Inner projections for two electrons on a sphere around a magnetic monopole, with screened Coulomb repulsion

Two electrons on a sphere that is pierced evenly by six flux quanta have H = ½(π₁² + π₂²) + V, with V = 20/(0.25r + r³) along the chord r, for unit radius. The π are kinetic momenta, every Landau level is kept, and there is no Zeeman term. E is the lowest level with total angular momentum 0, whose states are spatially symmetric.

Bounds are rounded outwards (lower ones down, upper ones up). Gaps come from the printed numbers.

Write the state as f(r) times the free state in the lowest Landau level. On f, H = 3 + K + V, and means ⟨…⟩ have the weight r¹³ on [0, 2]. Here Krᵏ = ¼k(k + 14) rᵏ − k(k + 12) rᵏ⁻², so Kr = −13/r + (15/4)r and Kr² = −28 + 8r². Its levels are 0, 8, 18, … ⟨Krᵏ⟩ = 0 and ⟨r⟩ = 28/15 give ⟨r⁻¹⟩ = 7/13, ⟨r²⟩ = 7/2, ⟨r³⟩ = 112/17, ⟨r⁴⟩ = 112/9, ⟨r⁵⟩ = 448/19, ⟨r⁶⟩ = 224/5 and ⟨r⁷⟩ = 256/3.

Schwarz's inequality gives V ≥ |g⟩⟨g|/⟨g²/V⟩ for any g. Choosing g = (K − ε)f makes this weaker repulsion solvable: it lifts as many of K's levels above ε as the quadratic form G = ⟨fg⟩ + ⟨g²/V⟩ has negative directions. Try f = 1 + (80/13)r, with Kf = −80/r + (300/13)r and 1/V = (0.25r + r³)/20:
⟨f²⟩ = ⟨1 + (160/13)r + (6400/169)r²⟩ = 1 + 896/39 + 22400/169 = 79355/507
⟨f Kf⟩ = ⟨−80/r − 6400/13 + (300/13)r + (24000/169)r²⟩ = −560/13 − 6400/13 + 560/13 + 84000/169 = 800/169
⟨(0.25r + r³)f²⟩ = ⟨(1/4)r + (40/13)r² + (1769/169)r³ + (160/13)r⁴ + (6400/169)r⁵⟩ = 7/15 + 140/13 + 198128/2873 + 17920/117 + 2867200/3211 = 2766637867/2456415
⟨(0.25r + r³)f Kf⟩ = ⟨−20 − (1600/13)r − (965/13)r² − (77200/169)r³ + (300/13)r⁴ + (24000/169)r⁵⟩ = 38182745/327522
⟨(0.25r + r³)(Kf)²⟩ = ⟨1600/r + (71200/13)r − (601500/169)r³ + (90000/169)r⁵⟩ = 11200/13 + 398720/39 − 67368000/2873 + 40320000/3211 = 31655680/163761.
So G ≈ 14.399 − 168.18ε + 56.315ε², negative from 0.088 to 2.898. Hence E − 3 ≥ 2.898.

At ε = 2.9, one level must be lifted:
f = 1 − 2.9r + 0.15r²
g = 37.7/r − 7.1 − 2.465r + 0.765r²
⟨fg⟩ ≈ ⟨37.7/r − 116.43 + 23.78r + 6.8485r² − 2.58825r³ + 0.11475r⁴⟩ ≈ −43.3949
⟨g²/V⟩ ≈ ⟨17.7661/r − 6.69175 + 69.3714r − 25.6085r² − 6.83238r³ + 4.58706r⁴ − 0.232023r⁵ − 0.188573r⁶ + 0.0292613r⁷⟩ ≈ 43.3863.
G ≈ −0.0086 < 0, so E − 3 ≥ 2.9. Bazley's projection on 1, 2, 4 and 8 of K's eigenfunctions gives 2.834, 2.8988, 2.9005602 and 2.900566259.

Building f from the first n of 1, r, r², …, with Rayleigh–Ritz in the same, encloses E − 3. Gaps are relative to V's shift of this level, about 2.90.
n | lower | upper | gap | time
2 | 2.900510 | 2.900585 | 0.0026% | 9 ms
3 | 2.90056555 | 2.90056655 | 3.4×10⁻⁵% | 9 ms
4 | 2.90056599 | 2.90056634 | 1.2×10⁻⁵% | 20 ms
6 | 2.9005662579 | 2.9005662598 | 6.6×10⁻⁸% | 30 ms
So, with Bazley's lower bound, 5.900566259 ≤ E ≤ 5.9005662598.